Ground-state positivity for nine Pauli strings on five qubits

Each site has a spin ½ with Pauli matrices X, Y, Z, and a string is a product of these. Without a trial state, bound ⟨O⟩ from below in every ground state, for
  (a) H = −Z₂ + 3Z₁X₂ + Z₁X₄ − 2Z₂Z₅ + X₃Z₄ + 2Z₃Z₅ − Z₁Y₂X₃ − X₁Z₂Y₄ + 2Z₁Y₂Z₅
    O = −Z₁X₄
  (b) H = −Z₂ − Z₁X₂ + Z₁X₄ − Z₂Z₅ − X₃Z₄ − Z₃Z₅ + Z₁Y₂X₃ − X₁Z₂Y₄ − Z₁Y₂Z₅
    O = −Z₁X₄
  (c) H = Z₂ − 2Z₁X₂ − 2Z₁X₄ + 2Z₂Z₅ + 3X₃Z₄ − 4Z₃Z₅ − 2Z₁Y₂X₃ + X₁Z₂Y₄ + 4Z₁Y₂Z₅
    O = −Z₁Y₂Z₅
  (d) H = −Z₂ + 2Z₁X₂ + 2Z₁X₄ − Z₂Z₅ + 2X₃Z₄ + 2Z₃Z₅ − 2Z₁Y₂X₃ + X₁Z₂Y₄ − 2Z₁Y₂Z₅
    O = −Z₁X₂

Lower bounds are rounded down. Percentages come from the rounded numbers as printed.

(a) No operator A can lower a ground state's energy E₀, so ⟨A†[H, A]⟩ = ⟨A†(H − E₀)A⟩ ≥ 0. Write Re for the Hermitian part. Squares have nonnegative means in any state. Take
  A₁ = 3Y₄ − 4iZ₁Z₄
    [H, A₁] = 6iZ₁Z₄ − 8Y₄ − 6iX₃X₄
    Re(A₁†[H, A₁]) = −48 − 50Z₁X₄ − 18X₃Z₄
  A₂ = 3 + 2Z₁X₄ + 2X₃Z₄
    A₂² = 17 + 12Z₁X₄ + 12X₃Z₄
Let W = 2Re(A₁†[H, A₁]) + 3A₂², and compare it with O term by term:
operator | coefficient in W | in 64·O
Z₁X₄ | 2·(−50) + 3·12 = −64 | −64
X₃Z₄ | 2·(−18) + 3·12 = 0 | 0
1 | 2·(−48) + 3·17 = −45 | 0
So 64·O = W + 45. As ⟨W⟩ ≥ 0, ⟨O⟩ ≥ 45/64 ≥ 0.7031.

Numerically (uncertified) the mean is 0.966, of which the bound proves 73%.

(b) Take
  A₁ = 3Y₄ − 4iZ₁Z₄
    [H, A₁] = 6iZ₁Z₄ − 8Y₄ + 6iX₃X₄
    Re(A₁†[H, A₁]) = −48 − 50Z₁X₄ + 18X₃Z₄
  A₂ = 2 + 3Z₁X₄ + 2iZ₁X₃Y₄
    A₂†A₂ = 17 + 12Z₁X₄ − 12X₃Z₄
Let W = 2Re(A₁†[H, A₁]) + 3A₂†A₂:
operator | in W | in 64·O
Z₁X₄ | 2·(−50) + 3·12 = −64 | −64
X₃Z₄ | 2·18 + 3·(−12) = 0 | 0
1 | 2·(−48) + 3·17 = −45 | 0
So 64·O = W + 45. Thus ⟨O⟩ ≥ 45/64 ≥ 0.7031.

Numerically the mean is 0.941, of which the bound proves 75%.

(c) A commutator with H has mean 0 in any eigenstate. Take
  A₁ = 9Z₂Z₅ − 6iZ₁X₂ − 4iZ₁Y₂Z₅
    [H, A₁] = 12Z₁Y₂ − 8Z₁X₂Z₅ + (24 + 36i)Z₁Y₂Z₅ − 64Z₂Z₅ + (−16 + 72i)Z₁X₂ − 36iZ₁X₂X₃Z₅ + 24Z₂X₃
    Re(A₁†[H, A₁]) = −1152 − 104Z₂ + 580Z₁X₂ − 208Z₂Z₅ − 1032Z₁Y₂Z₅ + 468Z₁Y₂X₃ + 432X₃Z₅ − 96Z₁X₂X₃Z₅
  A₂ = 5 + 4Z₁Y₂Z₅ + 3Z₂ + (−2 − 2i)Z₁X₂ − 7Z₁Y₂X₃ − iZ₁X₂Z₅ − 4iZ₂Z₅ − 3X₃Z₅
    A₂†A₂ = 133 + 104Z₁Y₂Z₅ + 22Z₂ + 12Z₁X₂ − 94Z₁Y₂X₃ − 16Z₂Z₅ − 86X₃Z₅ + 12Z₁Y₂ + 4Z₅ − 4Z₂X₃Z₅ + 28Z₂X₃ − 44Z₁X₂X₃Z₅
  i[H, Z₁X₂Z₅]/2 = −Z₁Y₂Z₅ − 2Z₁Y₂ − 2Z₂X₃Z₅ + 4Z₂, whose mean is 0
  i[H, Z₂Z₅]/2 = −2Z₁Y₂Z₅ + 2Z₁X₂X₃Z₅ − 4Z₁X₂, whose mean is 0
  i[H, Z₁X₂]/2 = −Z₁Y₂ − 2Z₁Y₂Z₅ − 2Z₂X₃ + 4Z₂Z₅, whose mean is 0
Let W = Re(A₁†[H, A₁]) + 5A₂†A₂ − 5(i[H, Z₁X₂Z₅]/2) + 158(i[H, Z₂Z₅]/2) + 70(i[H, Z₁X₂]/2):
operator | in W | in 963·O
Z₁Y₂Z₅ | −1032 + 5·104 − 5·(−1) + 158·(−2) + 70·(−2) = −963 | −963
Z₂ | −104 + 5·22 − 5·4 = −14 | 0
Z₁X₂ | 580 + 5·12 + 158·(−4) = 8 | 0
Z₂Z₅ | −208 + 5·(−16) + 70·4 = −8 | 0
Z₁Y₂X₃ | 468 + 5·(−94) = −2 | 0
X₃Z₅ | 432 + 5·(−86) = 2 | 0
Z₁X₂X₃Z₅ | −96 + 5·(−44) + 158·2 = 0 | 0
Z₁Y₂ | 5·12 − 5·(−2) + 70·(−1) = 0 | 0
Z₅ | 5·4 = 20 | 0
Z₂X₃Z₅ | 5·(−4) − 5·(−2) = −10 | 0
Z₂X₃ | 5·28 + 70·(−2) = 0 | 0
1 | −1152 + 5·133 = −487 | 0
So 963·O = W + 487 + 14Z₂ − 8Z₁X₂ + 8Z₂Z₅ + 2Z₁Y₂X₃ − 2X₃Z₅ − 20Z₅ + 10Z₂X₃Z₅. As ⟨W⟩ ≥ 0 and no string's mean exceeds 1 in size, ⟨O⟩ ≥ (487 − 14 − 8 − 8 − 2 − 2 − 20 − 10)/963 = 47/107 ≥ 0.4392.

Numerically the mean is 0.780, of which the bound proves 56%.

(d) Take
  A₁ = 2Z₂ + 2iZ₁Y₂ + iZ₁X₂Z₅
    [H, A₁] = −4Z₁X₂ + 2Z₁Y₂Z₅ + (2 − 8i)Z₁Y₂ − 12Z₂ + (−4 − 8i)Z₁X₂Z₅ − 8iZ₁X₂X₃ − 4Z₂X₃Z₅
    Re(A₁†[H, A₁]) = −48 + 10Z₂ − 40Z₁X₂ + 10Z₂Z₅ + 28Z₁Y₂Z₅ + 20Z₁Y₂X₃ − 16X₃Z₅ − 8Z₁X₂X₃Z₅
  A₂ = 6 − 5Z₁X₂ − 3Z₂ − 5Z₁Y₂X₃ + (−4 − 3i)Z₁Y₂Z₅ + 4iZ₂X₃ + 5iZ₂Z₅
    A₂†A₂ = 161 + 20Z₁X₂ − 36Z₂ − 100Z₁Y₂X₃ − 98Z₁Y₂Z₅ − 30Z₂Z₅ + 18Z₁X₂Z₅ + 80X₃Z₅ + 82Z₁X₂X₃Z₅
  i[H, Z₁Y₂]/2 = −Z₁X₂ − 2Z₂ − Z₁X₂Z₅, whose mean is 0
  i[H, Z₁Y₂Z₅]/2 = −Z₁X₂Z₅ − 2Z₂Z₅ − Z₁X₂, whose mean is 0
  i[H, Z₂Z₅]/2 = 2Z₁Y₂Z₅ + 2Z₁X₂X₃Z₅ + 2Z₁X₂, whose mean is 0
Let W = 5Re(A₁†[H, A₁]) + A₂†A₂ + 8(i[H, Z₁Y₂]/2) + 10(i[H, Z₁Y₂Z₅]/2) − 21(i[H, Z₂Z₅]/2):
operator | in W | in 240·O
Z₁X₂ | 5·(−40) + 20 + 8·(−1) + 10·(−1) − 21·2 = −240 | −240
Z₂ | 5·10 − 36 + 8·(−2) = −2 | 0
Z₂Z₅ | 5·10 − 30 + 10·(−2) = 0 | 0
Z₁Y₂Z₅ | 5·28 − 98 − 21·2 = 0 | 0
Z₁Y₂X₃ | 5·20 − 100 = 0 | 0
X₃Z₅ | 5·(−16) + 80 = 0 | 0
Z₁X₂X₃Z₅ | 5·(−8) + 82 − 21·2 = 0 | 0
Z₁X₂Z₅ | 18 + 8·(−1) + 10·(−1) = 0 | 0
1 | 5·(−48) + 161 = −79 | 0
So 240·O = W + 79 + 2Z₂. Thus ⟨O⟩ ≥ (79 − 2)/240 = 77/240 ≥ 0.3208.

Numerically the mean is 0.489, of which the bound proves 66%.